How small can Ho²⁵⁺ be?

Ho²⁵⁺ (molybdenum-like holmium) has 42 electrons and a fixed nucleus, with H = Σᵢ(−½∇ᵢ² − 67/rᵢ) + W (continuum, nonrelativistic, atomic units), where W sums 1/rᵢⱼ over 861 pairs. What do bounds on energies prove about ⟨Σrᵢ⟩, ⟨Σrᵢ²⟩ and ⟨Σ1/rᵢ²⟩ in an exact ground state, of energy E?

Bounds are rounded outwards (lower ones down, upper ones up), as are the two percentages that pin ⟨Σ1/rᵢ²⟩. The gap and percentages come from the printed numbers.

The Hartree–Fock determinant [Kr] 4d⁶ ⁵D gives E ≤ −11785. So for an observable A and any number t, a lower bound L on H + tA gives, in the ground state, t⟨A⟩ ≥ L − E ≥ L + 11785. Smearing the 42 electrons to Gaussians of width s lowers their repulsion, and their difference from a screening charge (charges q shaped like exp(−r²/a²)) has a positive Coulomb energy. Dropping that square gives Onsager's inequality W ≥ Σᵢu(rᵢ) − D, with u(r) = maxₛ[Σq erf(r/√(a² + s²))/r − 1/(√(2π)s)] and D = ΣΣqq′/√(π(a² + a′²)). That leaves independent electrons, whose lowest levels we add up. At t = 0, (q, a) = (1.7, 0.022), (5.5, 0.062), (16.4, 0.16), (18.3, 0.43) gives D ≤ 3257.75 (the unrounded sum of self-energies near 52.4, 195, 671, 311 and cross terms near 160, 195, 81.5, 593, 261, 738). At a few radii, with one term for each Gaussian and the smeared electron's self-energy last, adding the terms as rounded:

r | best s | u(r) | screened charge 67 − ru
0.01 | 0.015 | 69 + 97 + 115 + 48 − 27 = 302 | 64.0
0.02 | 0.017 | 59 + 94 + 114 + 48 − 23 = 292 | 61.2
0.05 | 0.026 | 32.7 + 77.8 + 110.6 + 47.7 − 15.3 = 253.5 | 54.3
0.1 | 0.041 | 17.0 + 51.9 + 99.7 + 47.0 − 9.7 = 205.9 | 46.4
0.2 | 0.069 | 8.5 + 27.4 + 73.4 + 44.3 − 5.8 = 147.8 | 37.4
0.5 | 0.17 | 3.40 + 11.00 + 32.72 + 31.98 − 2.35 = 76.75 | 28.6
1 | 0.39 | 1.70 + 5.50 + 16.39 + 18.03 − 1.02 = 40.60 | 26.4

Lower bounds on the filled levels of −½∇² − 67/r + u are 1s² −1957.32, 2s² −345.08, 2p⁶ −332.07, 3s² −101.83, 3p⁶ −95.75, 3d¹⁰ −84.15, 4s² −41.60, 4p⁶ −39.01, 4d⁶ −34.28, so E ≥ −8739.82 − 3257.75 ≥ −11998. That gap, 213 or 1.8% of the upper bound's size, gets divided by t, so t can't be small, while a large t distorts the atom.

The virial theorem puts the kinetic energy at T ≤ 11998. Hardy's inequality gives ⟨Σ1/rᵢ²⟩ ≤ 8T ≤ 95984. Filling oscillator shells, 2 × 1.5 + 6 × 2.5 + 12 × 3.5 + 20 × 4.5 + 2 × 5.5 = 161, gives ⟨Σrᵢ²⟩ ≥ 161²/2T ≥ 1.08. Filling hydrogenic ones gives ⟨Σ1/rᵢ⟩ ≤ 2√((2/2 + 8/8 + 18/18 + 14/32)T) ≤ 407, so ⟨Σrᵢ⟩ ≥ 42²/407 ≥ 4.3. Adding tA to the one-electron potential, and refitting the screening, gives, around the best t:

A | t | L | ⟨A⟩
Σ1/rᵢ² | −0.015 | −12373 | ≤ 39200
Σ1/rᵢ² | −0.03 | −12807 | ≤ 34067
Σ1/rᵢ² | −0.07 | −14449 | ≤ 38058
Σ1/rᵢ² | 0.03 | −11375 | ≥ 13666
Σ1/rᵢ² | 0.07 | −10720 | ≥ 15214
Σ1/rᵢ² | 0.15 | −9762 | ≥ 13486
Σrᵢ | 100 | −10935 | ≥ 8.5
Σrᵢ | 200 | −9985 | ≥ 9.0
Σrᵢ | 500 | −7602 | ≥ 8.3
Σrᵢ² | 150 | −11419 | ≥ 2.44
Σrᵢ² | 300 | −10990 | ≥ 2.65
Σrᵢ² | 700 | −10165 | ≥ 2.31

With the term 300r², (q, a) = (1.6, 0.021), (5.2, 0.059), (15, 0.16), (20.3, 0.27) gives D ≤ 3896.31 and, per electron, the lower bounds 1s² −1933.92, 2s² −320.53, 2p⁶ −308.01, 3s² −67.88, 3p⁶ −62.77, 3d¹⁰ −53.61, 4s² 22.10, 4f¹² 22.37, so H + tA ≥ −7092.80 − 3896.31 ≥ −10990. Hence ⟨Σrᵢ²⟩ ≥ (−10990 + 11785)/300 ≥ 2.65. Compared with t = 0, this filling has 12 more in 4f, with 6 fewer in 4p and 6 fewer in 4d.

With the term 200r, (q, a) = (1.4, 0.02), (5.3, 0.055), (15.8, 0.15), (19.3, 0.29) gives D ≤ 3868.45 and, per electron, the lower bounds 1s² −1925.21, 2s² −304.00, 2p⁶ −292.89, 3s² −41.66, 3p⁶ −37.25, 3d¹⁰ −29.76, 4s² 48.73, 4p⁶ 50.05, 4f⁶ 51.08, so H + tA ≥ −6115.94 − 3868.45 ≥ −9985. Hence ⟨Σrᵢ⟩ ≥ (−9985 + 11785)/200 ≥ 9.0.

The term −0.03/r² lowers the effective l of s states to √(¼ − 0.06) − ½ = −0.064. Then (q, a) = (1.7, 0.02), (5.7, 0.06), (16.3, 0.16), (18.2, 0.42) gives D ≤ 3334.83 and, per electron, the lower bounds 1s² −2263.68, 2s² −375.12, 2p⁶ −338.57, 3s² −107.83, 3p⁶ −96.63, 3d¹⁰ −84.04, 4s² −43.25, 4p⁶ −39.18, 4d⁶ −34.17, so H + tA ≥ −9471.46 − 3334.83 ≥ −12807. Hence ⟨Σ1/rᵢ²⟩ ≤ (−12807 + 11785)/(−0.03) ≤ 34067.

For comparison, per electron in the determinant's (not canonical) orbitals:

subshell | ⟨1/r²⟩ | ⟨r⟩ | ⟨r²⟩
1s | 8857 | 0.0226 | 0.000684
2s | 974 | 0.0960 | 0.0108
2p | 325 | 0.0814 | 0.00802
3s | 215 | 0.245 | 0.0682
3p | 71.7 | 0.235 | 0.0635
3d | 41.0 | 0.207 | 0.0502
4s | 61.1 | 0.513 | 0.295
4p | 20.2 | 0.516 | 0.300
4d | 11.2 | 0.516 | 0.303
sum over all 42 | 23193 | 11.9 | 5.30

So ⟨Σ1/rᵢ²⟩, of which 1s supplies 76%, is pinned between 65% and 147% of the determinant's value. The bound on ⟨Σrᵢ⟩ reaches 76% (from T alone, 36%), and that on ⟨Σrᵢ²⟩, of which 4d supplies 34%, reaches 50% (from T alone, 20%). Neither gets an upper bound, since for t < 0 the energy is unbounded below.